Rabi model with a Kerr term: lowest level of a sector

A doublet (σz = ±1, σ₊ = σ₋† = |↑⟩⟨↓|) couples to an untruncated oscillator a. In units of a's quantum,
H = a†a + 2.5σz + 0.2a†²a² + 0.2(a + a†)(σ₊ + σ₋).
Enclose the lowest energy E among the states that H connects to |0,↓⟩ (no quanta).

Bounds are rounded outwards (lower ones down, upper ones up). Gaps, misses and percentage errors come from the printed numbers.

aσ₊ annihilates |0,↓⟩, and a†σ₊ and a†σ₋ alternately generate |0,↓⟩, |1,↑⟩, |2,↓⟩, |3,↑⟩, |4,↓⟩, …. In this chain d(n) = ⟨n|H|n⟩ and β(n) = ⟨n−1|H|n⟩², counting sites from 0.
|2j,↓⟩: d(2j) = 2j − 2.5 + 0.2(2j)(2j−1) = 0.8j² + 1.6j − 2.5, β(2j) = 0.04(2j).
|2j+1,↑⟩: d(2j+1) = (2j+1) + 2.5 + 0.2(2j+1)(2j) = 0.8j² + 2.4j + 3.5, β(2j+1) = 0.04(2j+1).
Thus d = −2.5, 3.5, −0.1, 6.7, 3.9, 11.5, 9.5, 17.9, … and β = 0, 0.04, 0.08, 0.12, 0.16, 0.2, 0.24, 0.28, ….

For any weight q > 0, a link can lower the energy by at most qψ(n)² + (β/q)ψ(n−1)², by a completed square. So H ≥ diag R, with R(n) = d(n) − q(n) − β(n+1)/q(n+1) and q(0) = 0. The weights q(2j) = 2j and q(2j+1) = 2.5(2j+1) give
R(2j) = 0.8j² + 1.6j − 2.5 − 2j − 0.016 = 0.8j² − 0.4j − 2.516,
R(2j+1) = 0.8j² + 2.4j + 3.5 − 2.5(2j+1) − 0.04 = 0.8j² − 2.6j + 0.96.
So R = −2.516, 0.96, −2.116, −0.84, −0.116, … and E ≥ R(0) = −2.516.

Now keep sites 0 to 3 exact. Beyond site 3, R(n) ≥ R(5) = −1.04 ≥ x = −2.5068, so there the pivots of H − x, eliminated inwards by p(n) = d(n) − x − β(n+1)/p(n+1), are at least q(n). From q(4) = 4, rounding down:
p(3): 9.2068 − 0.16/4 → 9.1668
p(2): 2.4068 − 0.12/9.1668 → 2.3937
p(1): 6.0068 − 0.08/2.3937 → 5.9733
p(0): 0.0068 − 0.04/5.9733 → 0.0001
All are positive, so E ≥ −2.5068. The state ψ = (100, −3) has Σψ² = 10009 and Σdψ² = −25000 + 31.5 = −24968.5, and the links subtract 2(300√0.04) ≥ 120, so ⟨H⟩ ≤ (−24968.5 − 120)/10009 ≤ −2.5065.

The coupling lowers the level by S = d(0) − E ≈ 0.00670. Each row is a separate certificate, whose pivots keep more digits than the worked ones.
last site kept | lower (pivots) | upper (chain cut there) | gap/S | time
1 | −2.506704 | −2.506659 | 0.0067 | 4 ms
2 | −2.50669655 | −2.50669629 | 3.9e-5 | 6 ms
3 | −2.5066964950 | −2.5066964940 | 1.5e-7 | 5 ms

The bound −2.516 misses by 139% of S, of which 42% is ⟨R⟩ − R(0) and 58% the dropped squares. Uncertified, ⟨a†a⟩ ≈ 0.00115 and ⟨σz⟩ ≈ −0.998.

Second-order perturbation theory about site 0 gives −2.5 − 0.04/6 ≈ −2.5066666667, which is too high by 0.45% of S. Fourth order adds (0.04/6²)(0.04/6 − 0.08/2.4) ≈ −0.0000296296, and the sum, −2.5066962963, is too high by 0.0030% of S. Without the odd links (rotating-wave approximation) the lowest level is the unpaired |0,↓⟩, at −2.5, which is too high by 100% of S.

With the couplings scaled by λ, new round weights, and the miss and S taken from each row's upper bound:
λ | bound from the least R | E | its miss/S
0.25 | −2.501000 | [−2.500417, −2.500416] | 140%
0.5 | −2.50400 | [−2.50167, −2.50166] | 141%
1.5 | −2.5360 | [−2.5152, −2.5151] | 138%
2 | −2.5640 | [−2.5272, −2.5271] | 136%
3 | −2.6440 | [−2.5626, −2.5625] | 130%